A ferromagnet with one antiferromagnetic bond on a graph of six sites and nine bonds

For spins ½, Dᵢⱼ = 1/4 − Sᵢ·Sⱼ projects a pair on its singlet. Up to which K is the polarized state, of energy 0, a ground state?
  (a) H = 2D₁₂ + D₁₃ + D₂₄ + D₂₅ + D₃₄ + D₃₅ + D₃₆ + D₅₆ − K·D₄₅
  (b) H = 3D₁₂ + 3D₁₃ + 2D₂₄ + 2D₂₅ + 3D₃₅ + D₃₆ + 2D₄₅ + D₅₆ − K·D₃₄
  (c) H = D₁₂ + 4D₂₄ + 4D₂₅ + 4D₃₄ + 2D₃₅ + 4D₃₆ + 2D₄₅ + D₅₆ − K·D₁₃
  (d) H = 2D₁₂ + 3D₁₃ + 2D₂₄ + 2D₃₄ + D₃₅ + D₃₆ + 2D₄₅ + D₅₆ − K·D₂₅

Bounds are rounded outwards (lower ones down, upper ones up).

(a) By the octopus inequality of Caputo, Liggett and Richthammer, a star of positive couplings obeys Σᵢ JᵢDₖᵢ ≥ Σ JᵢJⱼDᵢⱼ/ΣJ, summed over the pairs of its ends, just as a star of conductances equals a mesh. Remove sites 1, 6, 2 and 3 in turn:
  2D₁₂ + D₁₃ ≥ (2/3)D₂₃
  D₃₆ + D₅₆ ≥ (1/2)D₃₅, making (3/2)D₃₅
  (2/3)D₂₃ + D₂₄ + D₂₅ ≥ (1/4)D₃₄ + (1/4)D₃₅ + (3/8)D₄₅, making (5/4)D₃₄ and (7/4)D₃₅
  (5/4)D₃₄ + (7/4)D₃₅ ≥ (35/48)D₄₅, making (53/48)D₄₅
So H ≥ (53/48 − K)D₄₅, whatever the number of flipped spins.

One flipped spin with amplitudes cᵢ has 2⟨ψ|Dᵢⱼ|ψ⟩ = (cᵢ − cⱼ)². Take the network's voltages, in reverse order: c₄ = 48, c₅ = 0,
  c₃ = (5c₄ + 7c₅)/12 = 20
  c₂ = (3c₄ + 3c₅ + 2c₃)/8 = 23
  c₆ = (c₃ + c₅)/2 = 10
  c₁ = (2c₂ + c₃)/3 = 22
Then 2⟨ψ|H|ψ⟩ = 2·1² + 2² + 25² + 23² + 28² + 20² + 10² + 10² − 48²K = 2544 − 2304K. The threshold is exactly K = 53/48 ≈ 1.1042.

Subtracting the mean of c leaves this unchanged, and makes the squared norm 3817 − 123²/6 = 2591/2. At K = 2, then, the ground-state energy is at least 53/48 − 2 = −43/48 ≥ −0.8959 and at most (2544 − 4608)/(2·(2591/2)) = −2064/2591 ≤ −0.7966. Numerically (uncertified) it is −0.836.

(b) Remove sites 1, 6, 2 and 5 in turn:
  3D₁₂ + 3D₁₃ ≥ (3/2)D₂₃
  D₃₆ + D₅₆ ≥ (1/2)D₃₅, making (7/2)D₃₅
  (3/2)D₂₃ + 2D₂₄ + 2D₂₅ ≥ (6/11)D₃₄ + (6/11)D₃₅ + (8/11)D₄₅, making (89/22)D₃₅ and (30/11)D₄₅
  (89/22)D₃₅ + (30/11)D₄₅ ≥ (2670/1639)D₃₄, making (324/149)D₃₄
So H ≥ (324/149 − K)D₃₄.

The voltages are c₃ = 149, c₄ = 0,
  c₅ = (89c₃ + 60c₄)/149 = 89
  c₂ = (4c₄ + 4c₅ + 3c₃)/11 = 73
  c₆ = (c₃ + c₅)/2 = 119
  c₁ = (c₂ + c₃)/2 = 111
Then 2⟨ψ|H|ψ⟩ = 3·38² + 3·38² + 2·73² + 2·16² + 3·60² + 30² + 2·89² + 30² − 149²K = 48276 − 22201K. The threshold is exactly K = 324/149 ≈ 2.1745.

The squared norm becomes 61933 − 541²/6 = 78917/6. At K = 3, then, the ground-state energy is at least 324/149 − 3 = −123/149 ≥ −0.8256 and at most (48276 − 66603)/(2·(78917/6)) ≤ −0.6966. Numerically it is −0.724.

(c) Remove sites 6, 2, 4 and 5 in turn:
  4D₃₆ + D₅₆ ≥ (4/5)D₃₅, making (14/5)D₃₅
  D₁₂ + 4D₂₄ + 4D₂₅ ≥ (4/9)D₁₄ + (4/9)D₁₅ + (16/9)D₄₅, making (34/9)D₄₅
  (4/9)D₁₄ + 4D₃₄ + (34/9)D₄₅ ≥ (8/37)D₁₃ + (68/333)D₁₅ + (68/37)D₃₅, making (24/37)D₁₅ and (858/185)D₃₅
  (24/37)D₁₅ + (858/185)D₃₅ ≥ (3432/6031)D₁₃, making (128/163)D₁₃
So H ≥ (128/163 − K)D₁₃.

The voltages are c₁ = 163, c₃ = 0,
  c₅ = (143c₃ + 20c₁)/163 = 20
  c₄ = (18c₃ + 17c₅ + 2c₁)/37 = 18
  c₂ = (c₁ + 4c₄ + 4c₅)/9 = 35
  c₆ = (4c₃ + c₅)/5 = 4
Then 2⟨ψ|H|ψ⟩ = 128² + 4·17² + 4·15² + 4·18² + 2·20² + 4·4² + 2·2² + 16² − 163²K = 20864 − 26569K. The threshold is exactly K = 128/163 ≈ 0.7853.

The squared norm becomes 28534 − 240²/6 = 18934. At K = 1, then, the ground-state energy is at least 128/163 − 1 = −35/163 ≥ −0.2148 and at most (20864 − 26569)/(2·18934) ≤ −0.1506. Numerically it is −0.152.

(d) Remove sites 1, 6, 3 and 4 in turn:
  2D₁₂ + 3D₁₃ ≥ (6/5)D₂₃
  D₃₆ + D₅₆ ≥ (1/2)D₃₅, making (3/2)D₃₅
  (6/5)D₂₃ + 2D₃₄ + (3/2)D₃₅ ≥ (24/47)D₂₄ + (18/47)D₂₅ + (30/47)D₄₅, making (118/47)D₂₄ and (124/47)D₄₅
  (118/47)D₂₄ + (124/47)D₄₅ ≥ (7316/5687)D₂₅, making (202/121)D₂₅
So H ≥ (202/121 − K)D₂₅.

The voltages are c₂ = 121, c₅ = 0,
  c₄ = (59c₂ + 62c₅)/121 = 59
  c₃ = (20c₄ + 15c₅ + 12c₂)/47 = 56
  c₆ = (c₃ + c₅)/2 = 28
  c₁ = (2c₂ + 3c₃)/5 = 82
Then 2⟨ψ|H|ψ⟩ = 2·39² + 3·26² + 2·62² + 2·3² + 56² + 28² + 2·59² + 28² − 121²K = 24442 − 14641K. The threshold is exactly K = 202/121 ≈ 1.6694.

The squared norm becomes 28766 − 346²/6 = 26440/3. At K = 2, then, the ground-state energy is at least 202/121 − 2 = −40/121 ≥ −0.3306 and at most (24442 − 29282)/(2·(26440/3)) = −363/1322 ≤ −0.2745. Numerically it is −0.283.